Casimir inequalities for the spin-½ Heisenberg chain of linked triangles

Each cell n ∈ ℤ has spins aₙ, bₙ and cₙ of length ½ (ħ = 1), and

H = Σₙ [2 (aₙ·bₙ + bₙ·cₙ + aₙ·cₙ) + cₙ·aₙ₊₁].

Bound the ground-state energy per cell, e, in exact rationals by adding angular momenta.

Bounds and percentage ranges are rounded outwards (lower ends down, upper ends up). The gap and percentages come from the printed bounds.

Averaged over n, let x = ⟨aₙ·bₙ + bₙ·cₙ⟩/2, y = ⟨aₙ·cₙ⟩ and z = ⟨cₙ·aₙ₊₁⟩, so that e = 4x + 2y + z. A block here is two groups of spins, with one coupling inside each and one between them. The pairs in a group of total length A add up to [A(A + 1) − Σs(s + 1)]/2, and groups of lengths A ≥ B have a scalar product in [−B(A + 1), AB]. A block's lowest level, averaged over its images under the lattice's symmetries, is a linear inequality on the means, and a linear program combines these.

Single bonds give x ≥ −3/4, y ≥ −3/4 and z ≥ −3/4, so e ≥ −3 − 3/2 − 3/4 = −21/4 = −5.25.

Blocks of three spins:
- (a₁ + b₁ + c₁)² ≥ 3/4 (spin ½ or more) puts its three pairs' sum at or above (3/4 − 3×3/4)/2, so 2x + y ≥ −3/4 (the last optimum had −9/4).
Then e = 2(2x + y) + z ≥ −3/2 − 3/4 = −9/4 = −2.25. An optimal point is x = −1/4, y = −1/4, z = −3/4. Such blocks of four, five or six gain nothing in x, y and z alone.

Bring in the uncoupled p = ⟨bₙ·aₙ₊₁ + cₙ·bₙ₊₁⟩/2 and q = ⟨aₙ·aₙ₊₁ + cₙ·cₙ₊₁⟩/2, which must cancel in the end:
- With a₂ + c₂ of length 0 or 1, 2 (a₂ + c₂)·(c₁ + b₂ + a₃) + 5 a₂·c₂ is at least 0 − 15/4 = −15/4 or −5 + 5/4 = −15/4, so 4x + 5y + 4z + 4q ≥ −15/4.
- (b₁ + c₁ + a₂)² ≥ 3/4 (spin ½ or more) puts its three pairs' sum at or above (3/4 − 3×3/4)/2, so x + z + p ≥ −3/4.
- With a₁ + b₁ of length 0 or 1, −2 a₂·(a₁ + b₁) + a₁·b₁ is at least 0 − 3/4 = −3/4 or −1 + 1/4 = −3/4, so x − 2p − 2q ≥ −3/4.
Then e = (11/8)(2x + y) + (1/8)(4x + 5y + 4z + 4q) + (1/2)(x + z + p) + (1/4)(x − 2p − 2q) ≥ −33/32 − 15/32 − 3/8 − 3/16 = −33/16 = −2.0625. An optimal point is x = −3/8, y = 0, z = −9/16, p = 3/16, q = 0.

All two-group blocks of up to six among seven consecutive spins (ordered a₁, b₁, c₁, a₂, …), with 12 unknowns, stay at −33/16. The uncoupled p and q were picked with hindsight, by trying subsets of the means in this program's certificate.

From above, take products of blocks in which two groups at full length are coupled to their least total spin. The projection theorem gives the moments, and a bond between blocks has their product. Periods of 1, 2 and 3 cells were searched.
- Single spins, repeated every cell: point a₁ up and b₁, c₁ down. Then x = (−1/4 + 1/4)/2 = 0, y = −1/4 and z = −1/4, so e ≤ −3/4 = −0.75.
- Pairs, repeated every two cells: couple a₁ with b₁ to a singlet, so that ⟨a₁·b₁⟩ = −3/4; likewise c₁ with a₂; likewise b₂ with c₂. Then x = (−2×3/4 + 2×0)/4 = −3/8, y = 0 and z = (−3/4 + 0)/2 = −3/8, so e ≤ −15/8 = −1.875.
- Up to five spins: nothing lower was found.

Numerically, weighted clusters of 13 spins certify e ≥ −1.933 (0.9 s for the best cluster tried), and a matrix-product state of bond dimension 32 certifies e ≤ −1.922 (1 s). The gap between the rational bounds −33/16 and −15/8 is 0.1875, about 9.8% of |e| ≈ 1.922. By the numerical bounds, the rational lower bound's own error is 69 to 75% of that gap.

The matrix-product state has x = −0.376, y = 0.021, z = −0.460, p = 0.103 and q = −0.016 (uncertified). Its excess over −33/16 is the sum of each inequality's slack times its multiplier:

inequality | slack | multiplier | product
2x + y ≥ −3/4 | 0.019 | 11/8 | 0.026
4x + 5y + 4z + 4q ≥ −15/4 | 0.447 | 1/8 | 0.056
x + z + p ≥ −3/4 | 0.017 | 1/2 | 0.009
x − 2p − 2q ≥ −3/4 | 0.200 | 1/4 | 0.050

These products, from the rounded means, add up to 0.141.